Three strictly correlated electrons in a Gaussian dot with a super-Gaussian core

In the continuous plane, three electrons have a density ρ that is the sum of a part ∝ exp(−r³), holding 2, and a part ∝ exp(−r²/9), holding 1. Pairs at distance d repel with w = 1/d. V is the least mean repulsion of any plan, a joint distribution of the 3 positions with density ρ.

Bounds on V are rounded outwards (lower ones down, upper ones up), and percentages come from the printed numbers unless stated otherwise.

A first bound uses only ∫r²ρ ≈ 2·0.659 + 1·9 ≈ 10.3. As Σ_{i<j} d² = 3Σ|r_i|² − |Σr_i|², the mean d² of the 3 pairs is at most about 1·10.3 = 10.3, and since w is falling and convex in d², V is at least 3 times w at that d²: V ≥ 0.93.

Upper bounds. The mean number N(r) within r is 1, 2 at r = 0.698, 1.24. Cut ρ into 1200 thin annuli of equal weight, deal them into 400 equally likely configurations, optimize each one's angles and rotate it at random. Placing electrons at N(r) = t, 1 + t, 2 + t for 0 < t < 1 gives V ≤ 1.56884, the zigzag t, 2 − t, 2 + t gives 1.50175, and annealing the deal gives 1.49071 (2 s).

Lower bounds. Suppose w ≥ g = u(r) + u(r′) + Σ_{l≤L} K_l(r, r′) cos lθ at all radii and mutual angles θ, where each kernel K_l is positive semidefinite. Summed over all pairs and self-pairs, its term is a sum of squared multipole moments, which average at least those of ρ (zero for l > 0). So V ≥ 2∫ρu + ½∬ρρK₀ − ½Σ∫ρK_l(r, r). A semidefinite program finds g in 18 radial splines, and interval arithmetic checks it everywhere, lowering it slightly where needed. Gaps to the best plan are relative to its repulsion:
L | unknowns | V ≥ | gap | time | g at r = r′ = 0.92
0 | 171 | 1.37413 | 7.8% | 5 s | 0.543
1 | 342 | 1.48952 | 0.080% | 6 s | 0.727 + 0.200 cos θ
2 | 513 | no gain | 0.080% | 7 s | 0.727 + 0.200 cos θ
3 | 684 | no gain | 0.080% | 9 s | 0.728 + 0.201 cos θ
Terms of g under 0.0005 in size are left out.

So 1.48952 ≤ V ≤ 1.49071. What follows is uncertified. In the best plan, multipole fluctuations account for 23% of the unrounded gap (l = 0) and 26% (l = 1). The rest is any other l, w − g on the plan's pairs, and discretization.

The bound's derivative approximates the Kantorovich potential v = δV/δρ; a trap −v would balance the repulsion. The last three columns are averages over the best plan, for an electron at r and for the count within r:
r | N(r) | ρ | v − v(3.8) | r² × outward force | distance to nearest neighbour | count's variance
0.29 | 0.19 | 0.72 | 1.34 | 0.04 | 1.4 | 0.16
0.52 | 0.60 | 0.65 | 1.21 | 0.17 | 1.3 | 0.24
0.66 | 0.91 | 0.56 | 1.12 | 0.28 | 1.3 | 0.23
0.78 | 1.19 | 0.47 | 1.05 | 0.40 | 1.4 | 0.36
0.92 | 1.50 | 0.36 | 0.953 | 0.56 | 1.5 | 0.26
1.1 | 1.82 | 0.22 | 0.838 | 0.75 | 1.5 | 0.33
1.4 | 2.13 | 0.074 | 0.662 | 1.06 | 1.6 | 0.24
2.1 | 2.39 | 0.022 | 0.359 | 1.49 | 2.0 | 0.24
3.8 | 2.80 | 0.0071 | 0 | 1.85 | 3.8 | 0.16

How closely the rounded series for g follow w at r = r′ = 0.92:
θ | w | L = 1
15° | 4.164 | 0.920
30° | 2.100 | 0.900
45° | 1.420 | 0.868
60° | 1.087 | 0.827
75° | 0.893 | 0.779
90° | 0.769 | 0.727
105° | 0.685 | 0.675
120° | 0.628 | 0.627
150° | 0.563 | 0.554
180° | 0.543 | 0.527

Each program's dual is a relaxed pair distribution. In any plan 3 + 2⟨Σ_{i<j} cos lθ⟩ is a mean square, but these distributions need to keep it nonnegative only for l ≤ L:
l | L = 1 | plan
1 | 0.5 | 0.4
2 | 1.6 | 1.2
3 | 5 | 4
4 | 2.0 | 3
5 | 3 | 2.8
6 | 2.5 | 4

Some of the plan's configurations, as radii and angles from the outermost, with their repulsion before rounding:
2.0 at 0°, 1.2 at 141°, 0.21 at 285°: repulsion 1.55
1.5 at 0°, 1.3 at 123°, 0.36 at 248°: repulsion 1.70
3.2 at 0°, 0.81 at 117°, 0.47 at 281°: repulsion 1.39
4.3 at 0°, 0.69 at 105°, 0.57 at 276°: repulsion 1.25
5.5 at 0°, 0.66 at 100°, 0.60 at 274°: repulsion 1.16